How much do the electrons of Hf¹⁰⁺ repel?

The hafnium ion Hf¹⁰⁺ has 62 electrons and a fixed nucleus, with H = Σᵢ(−½∇ᵢ² − 72/rᵢ) + W (continuum, nonrelativistic, atomic units), where W sums 1/rᵢⱼ over 1891 pairs. Bound ⟨W⟩ and ⟨Σ1/rᵢ⟩ in an exact ground state, of energy E.

Bounds are rounded outwards (lower ones down, upper ones up). The gap and percentages come from the printed numbers.

The Hartree–Fock determinant [Kr] 4d¹⁰ 4f¹⁴ 5s² ¹S gives E ≤ −14291. So for any number t, a lower bound L on H + tW gives, in the ground state, t⟨W⟩ ≥ L − E ≥ L + 14291. Smearing the 62 electrons to Gaussians of width s lowers their repulsion, and their difference from a screening charge (charges q shaped like exp(−r²/a²)) has a positive Coulomb energy. Dropping that square gives Onsager's inequality W ≥ Σᵢu(rᵢ) − D, with u(r) = maxₛ[Σq erf(r/√(a² + s²))/r − 1/(√(2π)s)] and D = ΣΣqq′/√(π(a² + a′²)). That leaves independent electrons, whose lowest levels we add up. At t = 0, (q, a) = (1.9, 0.021), (6.9, 0.064), (17.7, 0.17), (34.9, 0.49) gives D ≤ 5338.41 (the unrounded sum of self-energies near 68.6, 297, 735, 992 and cross terms near 220, 222, 153, 759, 550, 1344). At a few radii, with one term for each Gaussian and the smeared electron's self-energy last, adding the terms as rounded:

r | best s | u(r) | screened charge 72 − ru
0.01 | 0.014 | 81 + 118 + 117 + 80 − 28 = 368 | 68.3
0.03 | 0.019 | 55 + 109 + 116 + 80 − 21 = 339 | 61.8
0.1 | 0.040 | 19.0 + 64.8 + 103.0 + 79.0 − 10.0 = 255.8 | 46.4
0.3 | 0.094 | 6.3 + 23.0 + 57.3 + 70.4 − 4.2 = 152.8 | 26.2
1 | 0.33 | 1.90 + 6.90 + 17.70 + 34.32 − 1.21 = 59.61 | 12.4
3 | 1.3 | 0.63 + 2.30 + 5.89 + 11.61 − 0.31 = 20.12 | 11.6

Lower bounds on the filled levels of −½∇² − 72/r + u are 1s² −2240.01, 2s² −374.47, 2p⁶ −360.11, 3s² −90.51, 3p⁶ −83.65, 3d¹⁰ −70.52, 4s² −23.40, 4p⁶ −20.49, 4d¹⁰ −15.11, 5s² −8.37, 4f¹⁴ −8.01, so E ≥ −9227.46 − 5338.41 ≥ −14566. That gap, 275 or 1.9% of the upper bound's size, gets divided by t, so t can't be small, while a large t distorts the atom.

The ground state's kinetic energy is |E| (virial theorem), so rescaling it gives the sharper 2|E| − t⟨W⟩ ≤ 2√(|E||L|). As |E| − √(|E||L|) grows with |E| here, 14291 may stand for |E|. The table shows both versions.

t | L | ⟨W⟩, plain | ⟨W⟩, rescaled
−1 | −20944 | ≤ 6653 | ≤ 6020
−0.95 | −20563 | ≤ 6603 | ≤ 6004
−0.7 | −18750 | ≤ 6370 | ≤ 5939
−0.5 | −17417 | ≤ 6252 | ≤ 5944
−0.3 | −16190 | ≤ 6330 | ≤ 6133
−0.2 | −15619 | ≤ 6640 | ≤ 6493
−0.1 | −15077 | ≤ 7860 | ≤ 7755
0.07 | −14231 | ≥ 857 | ≥ 858
0.15 | −13873 | ≥ 2786 | ≥ 2807
0.2 | −13664 | ≥ 3135 | ≥ 3170
0.3 | −13281 | ≥ 3366 | ≥ 3428
0.5 | −12632 | ≥ 3318 | ≥ 3420
0.7 | −12091 | ≥ 3142 | ≥ 3274

At t = −0.7, with u and D multiplied by 0.3, (q, a) = (1.7, 0.02), (7, 0.059), (17.6, 0.15), (35.4, 0.3) gives 0.3D ≤ 2225.03 (the unrounded sum of self-energies near 17.3, 99.4, 247, 500 and cross terms near 64.7, 66.9, 67.8, 259, 274, 629) and, per electron, the lower bounds 1s² −2465.10, 2s² −547.36, 2p⁶ −542.23, 3s² −214.51, 3p⁶ −211.60, 3d¹⁰ −206.09, 4s² −110.43, 4p⁶ −108.80, 4d¹⁰ −105.74, 4f¹⁴ −101.52, 5s² −67.34, so H + tW ≥ −16524.84 − 2225.03 ≥ −18750. Hence ⟨W⟩ ≤ 2(14291 − √(14291 × 18750))/(−0.7) ≤ 5939.

At t = 0.3, with u and D multiplied by 1.3, (q, a) = (4.5, 0.033), (16.7, 0.13), (22.4, 0.42), (12.8, 1.4) gives 1.3D ≤ 5103.21 (the unrounded sum of self-energies near 318, 1113, 620, 60.7 and cross terms near 822, 351, 60.3, 1248, 223, 288) and, per electron, the lower bounds 1s² −2187.34, 2s² −339.79, 2p⁶ −322.11, 3s² −72.46, 3p⁶ −64.58, 3d¹⁰ −49.62, 4s² −14.01, 4p⁶ −11.08, 4d¹⁰ −5.90, 5s² −1.60, 5p⁶ −0.79, 8 at the edge of the continuum −0.01, so H + tW ≥ −8177.04 − 5103.21 ≥ −13281. Hence ⟨W⟩ ≥ 2(14291 − √(14291 × 13281))/0.3 ≥ 3428.

So 3428 ≤ ⟨W⟩ ≤ 5939, around the determinant's 5092. The width is 49% of that value and 9.1 times the energy gap, and rescaling removed 13% of the plain interval. The virial theorem also gives 72⟨Σ1/rᵢ⟩ = ⟨W⟩ + 2|E|, so ⟨Σ1/rᵢ⟩ is between (3428 + 28582)/72 ≥ 444 and (5939 + 29132)/72 ≤ 488. The determinant has 2 × 71.5 + 2 × 16.8 + 6 × 16.8 + 2 × 6.4 + 6 × 6.4 + 10 × 6.3 + 2 × 2.8 + 6 × 2.6 + 10 × 2.4 + 14 × 2.0 + 2 × 1.1 ≈ 467, subshell by subshell. The ratio of repulsion to nuclear attraction, ⟨W⟩/(⟨W⟩ + 2|E|), lies between 0.105 and 0.173.